Rydberg blockade on a cage of 16 corner-sharing triangles, at detuning Δ = 1

Among 24 atoms, the blockaded pairs are the path 1–2–…–24, 1–3, 1–12, 1–13, 2–8, 2–11, 3–5, 4–20, 4–21, 5–7, 6–18, 6–19, 7–9, 8–11, 9–16, 10–12, 10–16, 13–15, 14–21, 14–22, 15–17, 17–24, 18–24, 19–23, 20–23, 22–24. No such pair may be doubly excited. In units of half the Rabi frequency, H = −Σ σˣᵢ − Δk on the allowed configurations, where k counts excited atoms and Δ = 1. Bound the lowest energy E₀.

Bounds, including those on Hψ/ψ, ⟨k⟩ and the cliques' levels, are rounded outwards (lower ones down, upper ones up). Widths come from the printed bounds.

Keeping the blockade only inside the cliques {1,2,3}, {4,20,21}, {5}, {6,18,19}, {7,8,9}, {10,11,12}, {13,14}, {15,16,17}, {22,23,24} enlarges the space, which can only lower the energy. Each clique is then a superatom whose drive grows as √size, with lowest level −(1 + √(1 + 4×3))/2 > −2.303, −(1 + √(1 + 4×2))/2 = −2 and −(1 + √(1 + 4×1))/2 > −1.619, so E₀ ≥ −7×2.303 − 2 − 1.619 = −19.74.

Off-diagonal elements are ≤ 0, so E₀ ≥ min Hψ/ψ for any ψ > 0 (Barta). The N(k) configurations with k excitations leave at most F(k) atoms free to be excited. Take ψ = 0.77ᵏ. Then Hψ/ψ (last column) is lowest for an excited set that leaves the most free:
k | N | such a set | its free atoms | F | −k/0.77 − k − 0.77F ≥
0 | 1 | {} | {1…24} | 24 | −18.48
1 | 24 | {1} | {4…11,14…24} | 19 | −16.93
2 | 228 | {1,11} | {4,5,6,7,9,14…24} | 16 | −16.92
3 | 1096 | {1,8,10} | {4,5,6,14,15,17…24} | 13 | −16.91
4 | 2830 | {1,5,8,10} | {14,15,17…24} | 10 | −16.9
5 | 3844 | {1,5,8,10,15} | {18…24} | 7 | −16.89
6 | 2488 | {1,4,6,14,17,23} | {8,9,10,11} | 4 | −16.88
7 | 596 | {1,4,6,8,10,14,17} | {23} | 1 | −16.87
8 | 25 | {1,4,6,8,10,14,17,23} | {} | 0 | −18.39
So this ψ gives E₀ ≥ −18.48. From above, ψ = 0.75ᵏ weights the rows by N×0.5625ᵏ ≈ 1, 13.5, 72.1, 195, 283, 216, 78.8, 10.6, 0.251. The unrounded weights give ⟨k⟩ ≥ 4.026, so E₀ ≤ −(1 + 2/0.75)⟨k⟩ ≤ −14.76.

Now let ψ be any function of k. Barta gives E₀ ≥ −16.9 if every ratio r(k) = ψ(k+1)/ψ(k) has F(k)r(k) ≤ 16.9 − k − k/r(k−1). Rounding each down:
  r(0) = 16.9/24 → 0.704
  r(1) = (16.9 − 1 − 1/0.704)/19 → 0.762
  r(2) = (16.9 − 2 − 2/0.762)/16 → 0.767
  r(3) = (16.9 − 3 − 3/0.767)/13 → 0.768
  r(4) = (16.9 − 4 − 4/0.768)/10 → 0.769
  r(5) = (16.9 − 5 − 5/0.769)/7 → 0.771
  r(6) = (16.9 − 6 − 6/0.771)/4 → 0.779
  r(7) = (16.9 − 7 − 7/0.779)/1 → 0.914
and finally 16.9 − 8 − 8/0.914 ≈ 0.15 ≥ 0. This is a tridiagonal eigenproblem with squared off-diagonals (k+1)F(k) = 24, 38, 48, 52, 50, 42, 28, 8. Rayleigh's upper bound replaces F(k) by its mean (k+1)N(k+1)/N(k), giving 24, 2²×228/24 ≈ 38.0, 3²×1096/228 ≈ 43.3, 4²×2830/1096 ≈ 41.3, 5²×3844/2830 ≈ 34.0, 6²×2488/3844 ≈ 23.3, 7²×596/2488 ≈ 11.7, 8²×25/596 ≈ 2.68.

Barta's and Rayleigh's bounds, each optimized separately, with parameters counted after symmetry and widths relative to the 6.9221 that driving provably gains below −8:
  ψ(k), from the two tridiagonal eigenvalues (8 parameters): [−16.8971, −14.8011], 30%
  a factor per excited atom (5 parameters): [−18.4223, −14.7693], 53%
  × a function of k (12 parameters, 0.1 s): [−16.7843, −14.8040], 29%
  × a factor per free atom (17 parameters, 0.4 s): [−15.3604, −14.9052], 6.6%
  × second-neighbour pair factors (26 parameters, 0.3 s): [−15.3382, −14.9108], 6.2%
  eigenvector (all 11,132 configurations): [−14.9222, −14.9221]

Elsewhere ψ(k) gives [−4.90, −4.82] at Δ = −4, [−12.71, −11.36] at Δ = 0, [−22.07, −19.41] at Δ = 2 and [−160.41, −160.13] at Δ = 20. For large Δ the ends approach −8Δ − 8/Δ and −8Δ − 2.68/Δ.